Is OCS linear or bent?

Let ρ be the departure of the O–C–S angle of OCS from 180°, in radians, and model the bend as motion in a whole plane with radius ρ. In cm⁻¹,

H = −4.12∇² + V, V = 16720ρ² + 1320ρ⁴.

V was fitted to CCSD(T)/def2-TZVPP energies along a relaxed scan to ρ = 0.8 (rms error 2 cm⁻¹), and K = 4.12 comes from the mass-weighted length of that path's inner part; the rounded numbers define H. Its levels E(n, ℓ) have n radial nodes and angular momentum ℓ. Bound γ = 1 − 4[E(0,1) − E(0,0)]/[E(1,0) − E(0,0)], which is −1 for a harmonic linear molecule and +1 for a rigidly bent one. All claims are about this model, not about experiment.

Bounds, including derived ones, are rounded outwards (lower ones down, upper ones up). Slacks come from the printed numbers.

V is lowest at 180°, with harmonic quantum 2√(4.12·16720) = 524.9. Put t = ρ². The uncertainty relation in sector ℓ is ⟨−∇²⟩⟨t⟩ ≥ (ℓ + 1)², so a line under V(t) gives a bound. V exceeds its tangent at t = b by 1320(t − b)². For ℓ = 0, b = 0.02 gives −0.528 + 2√(4.12·16772.8), so E(0,0) ≥ 525.22. For ℓ = 1, b = 0.03 gives −1.188 + 4√(4.12·16799.2), so E(0,1) ≥ 1051.14. For ℓ = 2, b = 0.05 gives −3.300 + 6√(4.12·16852), so E(0,2) ≥ 1577.67.

From above, the radial function ρ^p exp(−kt) has ⟨tʲ⟩ = (p + 1)…(p + j)/(2k)ʲ and kinetic energy 2Kk(1 + ℓ²/p), or 2Kk at ℓ = 0. For ℓ = 0, p = 0 and k = 31.9 give kinetic energy 262.85600 and ⟨V⟩ = 262.06897 + 0.64858, so E(0,0) ≤ 525.5736. For ℓ = 1, p = 1 and k = 32 give kinetic energy 527.36000 and ⟨V⟩ = 522.50000 + 1.93359, so E(0,1) ≤ 1051.7936. For ℓ = 2, p = 2 and k = 32 give kinetic energy 791.04000 and ⟨V⟩ = 783.75000 + 3.86719, so E(0,2) ≤ 1578.6572.

Barta's bound, the least local energy Hψ/ψ of a nodeless radial function, can follow the shape of V. The function exp(−40.59146t)(1 + 0.145t)^60 has local energy

(525.571 + 152.76t − 3.90978t² + 163.435t³ + 27.753t⁴)/(1 + 0.145t)²,

which dips to 525.57126 at t = 0 and 525.57146 at t = 0.045. The table gives its minimum, checked by Sturm's theorem, and each bound's slack, which is its distance to the opposite bound in the last row of the final table, relative to the zero-point energy 525.6.

ℓ | Barta's function | bound | slack | slack of the tangent | slack from above
0 | exp(−40.59146t)(1 + 0.145t)^60 | 525.5712 | 0.00036% | 0.067% | 9.7×10⁻⁵%
1 | ρ exp(−33.6721t)(1 + 0.734t)^2.4 | 1051.770 | 0.0043% | 0.12% | 0.00021%
2 | ρ² exp(−34.4292t)(1 + 0.51t)^4.9 | 1578.626 | 0.0057% | 0.19% | 0.00025%

E(1,0) has a node, so Barta's bound does not reach it. Write V = −7.22832 + 16915.36ρ² + 1320(ρ² − 0.074)², and replace the square of R = ρ² − 0.074 by RPR ≤ R², where P projects on N states of the oscillator in front, as Bazley and Fox do. That lowers every level and leaves a finite matrix. With Ritz values from above, in N + 1 states:

N | E(0,0) | E(0,1) | E(0,2) | E(1,0) | γ | time
1 | [525.25, 525.58] | [1051.15, 1051.80] | [1577.69, 1578.66] | [1577.0, 1579.4] | [−1.0032, −0.9942] | 10 ms
2 | [525.57309, 525.57310] | [1051.7925, 1051.7926] | [1578.6559, 1578.6560] | [1578.0, 1579.4] | [−1.0001, −0.9973] | 10 ms
3 | [525.57309, 525.57310] | [1051.7925, 1051.7926] | [1578.6559, 1578.6560] | [1579.3011, 1579.3012] | [−0.997554, −0.997552] | 10 ms

So in this model OCS is close to the linear limit. E(1,0) − E(0,2), which is zero for an oscillator, lies in [0.64510, 0.64530]; first order in 1320ρ⁴ gives 2·1320·4.12/16720 = 0.651.

Gaps and ratios use the printed bounds unless stated. Intermediate decimals and uncertified values are each rounded from full precision. The verdict uses the row N = 3.